The scattering length of the potential (2 + r)/(1 + r)⁸ in the s wave, bounded by its Born series

In the continuum in three dimensions, H = −∇² + g v(r) (ħ = 1, mass ½), with v(r) = (2 + r)/(1 + r)⁸. At zero energy and ℓ = 0 the radial function R approaches 1 − a/r. How tightly do N Born terms confine a at g = −24 and g = 300, and what changes with v multiplied by 1/(1 + r)²?

Bounds are rounded outwards (lower ones down, upper ones up), as is the limit on the eigenvalues x, but coefficients in formulas go to the nearest. Percentages, except shares of μ, come from the printed numbers.

Expand r R = Σ(−g)ⁿfₙ from the free solution f₀ = y − 1, where y = 1 + r. Later orders are bounded and solve −fₙ₊₁″ = v fₙ with fₙ₊₁(0) = 0. Then a = m₀g − m₁g² + m₂g³ − …, with mₙ = fₙ₊₁(∞).

v f₀ = 1/y⁶ − 1/y⁸
f₁ = 11/420 − 1/(20y⁴) + 1/(42y⁶)
m₀ = 11/420 ≈ 0.02619048
v f₁ = 11/(420y⁷) + 11/(420y⁸) − 1/(20y¹¹) − 1/(20y¹²) + 1/(42y¹³) + 1/(42y¹⁴)
f₂ = 1292/1576575 − 11/(12600y⁵) − 11/(17640y⁶) + 1/(1800y⁹) + 1/(2200y¹⁰) − 1/(5544y¹¹) − 1/(6552y¹²)
m₁ = 1292/1576575 ≈ 0.0008194980
m₂ ≈ 0.00002988448, m₃ ≈ 1.114358×10⁻⁶, m₄ ≈ 4.172813×10⁻⁸, m₅ ≈ 1.563890×10⁻⁹, m₆ ≈ 5.862219×10⁻¹¹

These are moments of a positive measure μ on the eigenvalues x of the Birman–Schwinger kernel K = √v (−∇²)⁻¹ √v, and a = ∫ g dμ/(1 + gx). Here Tr K = 2/35 ≈ 0.057143 and Tr K² = 1877/1261260 ≈ 0.0014882, which exceeds each x², so 0 < x < 1/25. For g > −25, Jensen's inequality for dμ shows that (11g/420)/(1 + 5168g/165165) is below a for repulsion and above it for attraction. For x dμ it gives a ≤ 11g/420 − (1292g²/1576575)/(1 + 0.0364668g). For (1 − 25x)dμ, whose mean is (m₁ − 25m₂)/(m₀ − 25m₁) ≈ 0.0126926, it gives a ≥ 0.00835380g/(1 + 0.0126926g) + 0.0178367g/(1 + g/25). With m₀m₂ − m₁² ≈ 1.1111×10⁻⁷, m₀m₃ − m₁m₂ ≈ 4.6953×10⁻⁹ and m₁m₃ − m₂² ≈ 2.0132×10⁻¹¹, the two-point Gauss rule sharpens the first formula to (11g/420 + 0.000287240g²)/(1 + 0.0422573g + 0.000181183g²). Decimals are shown rounded, while these formulas, the Born sums and the bounds use unrounded ones. The tables use such rules for N moments, fixing nodes at the ends of the range as needed (Radau, Lobatto), and gaps are relative to a as found by direct integration.

At g = −24 the sector has no bound state, since 24 < 25:
N | Born sum | lower | upper | gap
1 | −0.6286 | −15.8 | −0.62 | 292%
2 | −1.101 | −12.43 | −2.52 | 191%
3 | −1.514 | −11.00 | −4.41 | 127%
4 | −1.883 | −9.39 | −5.135 | 82%
5 | −2.216 | −6.20 | −5.1909 | 19%
6 | −2.515 | −5.274 | −5.19455 | 1.5%
7 | −2.783 | −5.1973 | −5.1946676 | 0.051%
Direct integration (uncertified) gives −5.1946712, so the four-term sum misses by 64% and the Gauss rule by 1.1%.

At g = 300 the series diverges, its radius being below m₀/m₁ ≈ 31.96:
N | Born sum | lower | upper | gap
1 | 7.857 | 0.60 | 7.86 | 603%
2 | −65.90 | 0.75 | 2.19 | 120%
3 | 741.0 | 0.93 | 1.69 | 63%
4 | −8285 | 1.124 | 1.55 | 35%
5 | 93110 | 1.135 | 1.239 | 8.6%
6 | −1047000 | 1.1974 | 1.234 | 3.0%
7 | 1.177×10⁷ | 1.1982 | 1.2051 | 0.57%
Direct integration (uncertified) gives 1.2035, so the upper bound has 81% of the slack at N = 4.

With v multiplied by 1/(1 + r)²:
v f₀ = 1/y⁸ − 1/y¹⁰
f₁ = 5/504 − 1/(42y⁶) + 1/(72y⁸)
m₀ = 5/504 ≈ 0.009920635
v f₁ = 5/(504y⁹) + 5/(504y¹⁰) − 1/(42y¹⁵) − 1/(42y¹⁶) + 1/(72y¹⁷) + 1/(72y¹⁸)
f₂ = 788/4385745 − 5/(28224y⁷) − 5/(36288y⁸) + 1/(7644y¹³) + 1/(8820y¹⁴) − 1/(17280y¹⁵) − 1/(19584y¹⁶)
m₁ = 788/4385745 ≈ 0.0001796730
m₂ ≈ 3.708799×10⁻⁶, m₃ ≈ 7.802570×10⁻⁸
Now Tr K = 2/63 ≈ 0.031746 and Tr K² = 1453/3084480 ≈ 0.00047107, so 0 < x < 1/46. For g > −46, 0.00221331g/(1 + 0.00547706g) + 0.00770733g/(1 + g/46) ≤ a ≤ 5g/504 − (788g²/4385745)/(1 + 0.0206419g). At g = −24 that is −0.4480 ≤ a ≤ −0.4431, around the integrated −0.445354, a gap of 1.1% instead of 127%. The Gauss rule (5g/504 + 0.0000571541g²)/(1 + 0.0238722g + 0.0000585029g²) gives a ≤ −0.445290. Numerically, the largest x is 1/47.33 instead of 1/26.68, and its share of μ 83% instead of 81%.